A particle in a wavy disc with the harmonics 1, 2 and 4

A hard wall follows (1.25ρ cos t, ρ sin t), with ρ = 1 + 0.2 cos t − 0.2 cos 2t − 0.05 cos 4t. Bound the lowest eigenvalue λ of the continuum −∇² inside.

Bounds, including those on the sums u and v, are rounded outwards (lower ones down, upper ones up). Percentages come from the printed bounds.

The area is 1.3015625π, so Faber–Krahn gives λ ≥ 4.443. In polar coordinates, these two sums solve −∇²ψ = k²ψ exactly, for k = 2.06 and 2.24:

u = J₀(2.06r) + 0.43 J₁(2.06r) cos θ − 0.16 J₂(2.06r) cos 2θ + 0.17 J₃(2.06r) cos 3θ − 1.2 J₄(2.06r) cos 4θ
v = J₀(2.24r) + 0.68 J₁(2.24r) cos θ − 0.34 J₂(2.24r) cos 2θ + 0.27 J₃(2.24r) cos 3θ − 1.1 J₄(2.24r) cos 4θ

Along the part of the wall that symmetry doesn't repeat, with each term rounded to three decimals and left out if that gives zero:

t | r, θ | u on the wall | v on the wall
0° | 1.188, 0.0° | −0.021 + 0.219 − 0.070 + 0.035 − 0.082 = 0.081 | −0.125 + 0.308 − 0.158 + 0.067 − 0.100 = −0.008
15° | 1.229, 12.1° | −0.064 + 0.206 − 0.066 + 0.030 − 0.061 = 0.045 | −0.165 + 0.283 − 0.147 + 0.057 − 0.074 = −0.046
30° | 1.310, 24.8° | −0.141 + 0.173 − 0.049 + 0.012 + 0.018 = 0.013 | −0.237 + 0.224 − 0.107 + 0.022 + 0.022 = −0.076
45° | 1.349, 38.7° | −0.176 + 0.140 − 0.017 − 0.020 + 0.113 = 0.040 | −0.267 + 0.176 − 0.036 − 0.037 + 0.134 = −0.030
60° | 1.308, 54.2° | −0.140 + 0.112 + 0.024 − 0.041 + 0.091 = 0.046 | −0.236 + 0.145 + 0.052 − 0.076 + 0.108 = −0.007
75° | 1.222, 71.5° | −0.057 + 0.067 + 0.057 − 0.031 − 0.025 = 0.011 | −0.159 + 0.093 + 0.128 − 0.058 − 0.030 = −0.026
90° | 1.150, 90.0° | 0.019 + 0.068 − 0.074 = 0.013 | −0.085 + 0.155 − 0.090 = −0.020
105° | 1.117, 108.5° | 0.055 − 0.074 + 0.053 + 0.025 − 0.018 = 0.041 | −0.049 − 0.107 + 0.121 + 0.048 − 0.022 = −0.009
120° | 1.095, 125.8° | 0.080 − 0.138 + 0.020 + 0.028 + 0.050 = 0.040 | −0.024 − 0.202 + 0.047 + 0.054 + 0.061 = −0.064
135° | 1.028, 141.3° | 0.156 − 0.190 − 0.013 + 0.011 + 0.045 = 0.009 | 0.054 − 0.286 − 0.031 + 0.021 + 0.056 = −0.186
150° | 0.896, 155.2° | 0.313 − 0.227 − 0.033 − 0.005 + 0.005 = 0.053 | 0.219 − 0.356 − 0.078 − 0.009 + 0.006 = −0.218
165° | 0.752, 167.9° | 0.485 − 0.237 − 0.036 − 0.009 − 0.011 = 0.192 | 0.408 − 0.383 − 0.086 − 0.018 − 0.013 = −0.092
180° | 0.688, 180.0° | 0.558 − 0.234 − 0.034 − 0.009 − 0.011 = 0.270 | 0.489 − 0.383 − 0.082 − 0.018 − 0.014 = −0.008

A fine grid with a bound on the second derivative proves u ≥ 0.0060 and v ≤ −0.0057 on the whole wall. As v(0) = 1, a nodal domain of v lies inside, so λ ≤ 2.24² = 5.0176. If u were negative somewhere inside, that nodal domain would have the level 2.06², and so by Faber–Krahn an area of at least 1.362π. The area 1.3015625π is too small. So u is positive, and by Barta λ ≥ 2.06² = 4.2436, which falls short of the first bound. Linear programs for the coefficients, which must leave a margin for the gaps in the grid, give:

highest order | lower | upper | gap/upper | time
0 | 3.1 | 12.3 | 75% | 0.2 s
1 | 3.92 | 6.18 | 37% | 0.3 s
2 | 3.93 | 5.41 | 27% | 0.3 s
4 | 4.30 | 4.97 | 13% | 0.4 s
7 | 4.42 | 4.85 | 8.9% | 0.7 s
11 | 4.52 | 4.75 | 4.8% | 0.9 s
17 | 4.56 | 4.71 | 3.2% | 1.1 s

The best lower bound, 4.56, beats Faber–Krahn by 2.6%.